How small can Tc³⁺ be?

The technetium ion Tc³⁺ has 40 electrons and a fixed nucleus, with H = Σᵢ(−½∇ᵢ² − 43/rᵢ) + W (continuum, nonrelativistic, atomic units), where W sums 1/rᵢⱼ over 780 pairs. What do bounds on energies prove about ⟨Σrᵢ⟩, ⟨Σrᵢ²⟩ and ⟨Σ1/rᵢ²⟩ in an exact ground state, of energy E?

Bounds are rounded outwards (lower ones down, upper ones up), as are the two percentages that pin ⟨Σ1/rᵢ²⟩. The gap and percentages come from the printed numbers.

The Hartree–Fock determinant [Kr] 4d⁴ ⁵D gives E ≤ −4203. So for an observable A and any number t, a lower bound L on H + tA gives, in the ground state, t⟨A⟩ ≥ L − E ≥ L + 4203. Smearing the 40 electrons to Gaussians of width s lowers their repulsion, and their difference from a screening charge (charges q shaped like exp(−r²/a²)) has a positive Coulomb energy. Dropping that square gives Onsager's inequality W ≥ Σᵢu(rᵢ) − D, with u(r) = maxₛ[Σq erf(r/√(a² + s²))/r − 1/(√(2π)s)] and D = ΣΣqq′/√(π(a² + a′²)). That leaves independent electrons, whose lowest levels we add up. At t = 0, (q, a) = (1.9, 0.036), (6.5, 0.11), (17.2, 0.32), (14.1, 0.99) gives D ≤ 1647.26 (the unrounded sum of self-energies near 40.0, 153, 369, 80.1 and cross terms near 120, 115, 30.5, 373, 104, 263). At a few radii, with one term for each Gaussian and the smeared electron's self-energy last, adding the terms as rounded:

r | best s | u(r) | screened charge 43 − ru
0.02 | 0.025 | 46 + 64 + 60 + 16 − 16 = 170 | 39.6
0.05 | 0.033 | 32.4 + 60.0 + 59.8 + 16.0 − 12.1 = 156.1 | 35.2
0.1 | 0.050 | 18.6 + 49.3 + 58.1 + 16.0 − 8.0 = 134.0 | 29.6
0.2 | 0.081 | 9.5 + 31.3 + 52.3 + 15.8 − 4.9 = 104.0 | 22.2
0.5 | 0.17 | 3.80 + 12.99 + 32.65 + 14.62 − 2.35 = 61.71 | 12.1
1 | 0.37 | 1.90 + 6.50 + 17.13 + 11.55 − 1.08 = 36.00 | 7.0
2 | 0.79 | 0.95 + 3.25 + 8.59 + 6.87 − 0.50 = 19.16 | 4.7

Lower bounds on the filled levels of −½∇² − 43/r + u are 1s² −761.22, 2s² −110.21, 2p⁶ −102.81, 3s² −21.14, 3p⁶ −18.11, 3d¹⁰ −12.35, 4s² −4.39, 4p⁶ −3.44, 4d⁴ −1.88, so E ≥ −2671.10 − 1647.26 ≥ −4319. That gap, 116 or 2.8% of the upper bound's size, gets divided by t, so t can't be small, while a large t distorts the atom.

The virial theorem puts the kinetic energy at T ≤ 4319. Hardy's inequality gives ⟨Σ1/rᵢ²⟩ ≤ 8T ≤ 34552. Filling oscillator shells, 2 × 1.5 + 6 × 2.5 + 12 × 3.5 + 20 × 4.5 = 150, gives ⟨Σrᵢ²⟩ ≥ 150²/2T ≥ 2.6. Filling hydrogenic ones gives ⟨Σ1/rᵢ⟩ ≤ 2√((2/2 + 8/8 + 18/18 + 12/32)T) ≤ 242, so ⟨Σrᵢ⟩ ≥ 40²/242 ≥ 6.6. Adding tA to the one-electron potential, and refitting the screening, gives, around the best t:

A | t | L | ⟨A⟩
Σ1/rᵢ² | −0.02 | −4523 | ≤ 16000
Σ1/rᵢ² | −0.05 | −4925 | ≤ 14440
Σ1/rᵢ² | −0.1 | −6263 | ≤ 20600
Σ1/rᵢ² | 0.03 | −4072 | ≥ 4366
Σ1/rᵢ² | 0.07 | −3814 | ≥ 5557
Σ1/rᵢ² | 0.15 | −3439 | ≥ 5093
Σrᵢ | 20 | −3945 | ≥ 12.9
Σrᵢ | 50 | −3473 | ≥ 14.6
Σrᵢ | 100 | −2794 | ≥ 14.0
Σrᵢ² | 20 | −4073 | ≥ 6.5
Σrᵢ² | 50 | −3826 | ≥ 7.5
Σrᵢ² | 100 | −3533 | ≥ 6.7

With the term 50r², (q, a) = (1.6, 0.034), (5.4, 0.093), (14, 0.26), (18.9, 0.49) gives D ≤ 2089.10 and, per electron, the lower bounds 1s² −741.95, 2s² −92.42, 2p⁶ −84.80, 3s² −1.22, 3p⁶ 1.67, 3d¹⁰ 6.83, 4s² 29.51, 4p⁶ 30.51, 4f⁴ 30.78, so H + tA ≥ −1736.46 − 2089.10 ≥ −3826. Hence ⟨Σrᵢ²⟩ ≥ (−3826 + 4203)/50 ≥ 7.5. Compared with t = 0, this filling has 4 more in 4f, with 4 fewer in 4d.

With the term 50r, (q, a) = (1.6, 0.034), (5.3, 0.094), (14.4, 0.24), (18.6, 0.53) gives D ≤ 2080.79 and, per electron, the lower bounds 1s² −739.08, 2s² −85.60, 2p⁶ −78.57, 3s² 8.95, 3p⁶ 11.68, 3d¹⁰ 16.52, 4s² 38.34, 4p⁶ 39.38, 4d⁴ 40.85, so H + tA ≥ −1391.24 − 2080.79 ≥ −3473. Hence ⟨Σrᵢ⟩ ≥ (−3473 + 4203)/50 ≥ 14.6.

The term −0.05/r² lowers the effective l of s states to √(¼ − 0.1) − ½ = −0.11. Then (q, a) = (1.8, 0.03), (6.4, 0.1), (17.4, 0.31), (14.1, 0.97) gives D ≤ 1707.42 and, per electron, the lower bounds 1s² −999.15, 2s² −131.04, 2p⁶ −106.28, 3s² −24.61, 3p⁶ −18.42, 3d¹⁰ −12.13, 4s² −5.01, 4p⁶ −3.46, 4d⁴ −1.83, so H + tA ≥ −3217.20 − 1707.42 ≥ −4925. Hence ⟨Σ1/rᵢ²⟩ ≤ (−4925 + 4203)/(−0.05) ≤ 14440.

For comparison, per electron in the determinant's (not canonical) orbitals:

subshell | ⟨1/r²⟩ | ⟨r⟩ | ⟨r²⟩
1s | 3625 | 0.0354 | 0.00168
2s | 376 | 0.154 | 0.0280
2p | 125 | 0.132 | 0.0213
3s | 69.1 | 0.426 | 0.207
3p | 22.5 | 0.420 | 0.205
3d | 12.0 | 0.397 | 0.189
4s | 12.1 | 1.08 | 1.33
4p | 3.68 | 1.17 | 1.57
4d | 1.41 | 1.49 | 2.59
sum over all 40 | 9197 | 23.7 | 26.2

So ⟨Σ1/rᵢ²⟩, of which 1s supplies 79%, is pinned between 60% and 158% of the determinant's value. The bound on ⟨Σrᵢ⟩ reaches 62% (from T alone, 28%), and that on ⟨Σrᵢ²⟩, of which 4d supplies 40%, reaches 29% (from T alone, 9.9%). Neither gets an upper bound, since for t < 0 the energy is unbounded below.